Classical spins with Kitaev, off-diagonal and single-ion terms on the square lattice, with J₁, K₂, Γ₂ and A

The infinite square lattice consists of the integer points (x, y), with metric R² = x² + y². Each site has a classical unit vector S in three dimensions, and each pair of class 1 has the energy J₁ S·S′ and each pair of class 2 has the energy K₂ S_γS′_γ − Γ₂ n_αn_β(S_αS′_β + S_βS′_α). For the separation (x, y) from S to S′, n is the shortest integer vector along (x, y, 0), γ is the axis on which n vanishes, and α, β are the axes on which n is not zero. Each site adds A S_z².

class | R² | example | pairs per site
1 | 1 | (0,0) to (1,0) | 2
2 | 2 | (0,0) to (1,1) | 2

Bound the ground-state energy per site, E₀, for (J₁, K₂, Γ₂, A) = (−5, 1, −3, 3), (−5, −1, −2, −3), (2, −2, −3, 2) and (3, 1, 1, 2).

Decimal bounds are rounded outwards (lower ones down, upper ones up). Gaps come from the printed bounds.

The Luttinger–Tisza method relaxes |S| = 1 on every site to ⟨|S|²⟩ = 1 on average. The energy is then a quadratic form in Fourier modes, so E₀ ≥ min λ(k), where λ is the lowest eigenvalue of Λ = ½ Σ M e^(ik·r), summed over the separations r, with M the matrix of a bond S·MS′ (and twice the single-ion matrix at r = 0). Here k·r = ux + vy. The nonzero upper entries are
Λ(x,x) = Λ(y,y) = J₁(cos u + cos v)
Λ(x,y) = 2Γ₂ sin u sin v
Λ(z,z) = J₁(cos u + cos v) + 2K₂ cos u cos v + A

Symmetric points of the zone, with some exact eigenvalues, are:
k₁ = (0°, 0°): 2J₁ (×2), 2J₁ + 2K₂ + A
k₂ = (180°, 0°): A − 2K₂, 0 (×2)
k₃ = (180°, 180°): −2J₁ (×2), 2K₂ + A − 2J₁

For (−5, 1, −3, 3), the largest singular value of M is 5 in class 1 and 3 in class 2, and the single-ion term is at least 0, so term by term E₀ ≥ −2·5 − 2·3 = −16.
In floating point, λ = −10, 0, 10 at the symmetric points. The least found is −61/6, at k = (33.6°, 33.6°). A grid of N steps along each reciprocal period misses at most B(2π/N)²/8, where B sums bounds on Λ's second derivatives in those phases. With B = 22, the grids N = 8, 64, 8192 (refined only where needed, in interval arithmetic) have the least λ = −10.0711, −10.1666, −10.16667, and so prove E₀ ≥ −11.8, −10.194, −10.1667. The eigenvector there is linearly polarized.
Coplanar spins, optimized in the 13-site cell with periods (1,1), (−6,7) (directions not listed), have energies per site, coupling by coupling, of (−9.91228, 0, −0.09321, 0) and E ≤ −10.0054. So −10.1667 ≤ E₀ ≤ −10.0054. Relative to the size of the upper bound, the gaps were 60% (terms) and 1.6% (Luttinger–Tisza).

For (−5, −1, −2, −3), the largest singular value of M is 5 in class 1 and 2 in class 2, and the single-ion term is at least −3, so term by term E₀ ≥ −2·5 − 2·2 − 3 = −17.
Here λ = −15, −1, 5 at the symmetric points. The least found is −15, at k₁. With B = 18, the grids N = 8, 64, 8192 each have the least λ = −15, and so prove E₀ ≥ −16.4, −15.022, −15.0001.
Parallel spins along (0,0,−1) have energies (−10, −2, 0, −3) and E = −15. So −15.0001 ≤ E₀ ≤ −15. The gaps were 13% (terms) and 0.00067% (Luttinger–Tisza, all from the grid and rounding).

For (2, −2, −3, 2), the largest singular value of M is 2 in class 1 and 3 in class 2, and the single-ion term is at least 0, so term by term E₀ ≥ −2·2 − 2·3 = −10.
Here λ = 2, 0, −6 at the symmetric points. The least found is −20/3, at k = (109.5°, 109.5°). With B = 16, the grids N = 8, 64, 8192 have the least λ = −6, −6.65555, −20/3, and so prove E₀ ≥ −7.24, −6.6749, −6.6667. The eigenvector there is linearly polarized.
Coplanar spins, optimized in the 20-site cell with periods (4,0), (2,5) (directions not listed), have energies (−0.6180, 0, −5.7063, 0) and E ≤ −6.3243. So −6.6667 ≤ E₀ ≤ −6.3243. The gaps were 58% (terms) and 5.4% (Luttinger–Tisza).

For (3, 1, 1, 2), the largest singular value of M is 3 in class 1 and 1 in class 2, and the single-ion term is at least 0, so term by term E₀ ≥ −2·3 − 2·1 = −8.
Here λ = 6, 0, −6 at the symmetric points. The least found is −6, at k₃. With B = 10, the grids N = 8, 64, 8192 each have the least λ = −6, and so prove E₀ ≥ −6.78, −6.013, −6.0001.
Collinear spins with periods (1,1), (1,−1), pointing along [0,1,0] at (0,0); [0,−1,0] at (1,0), have energies (−6, 0, 0, 0) and E = −6. So −6.0001 ≤ E₀ ≤ −6. The gaps were 33% (terms) and 0.0017% (Luttinger–Tisza, all from the grid and rounding).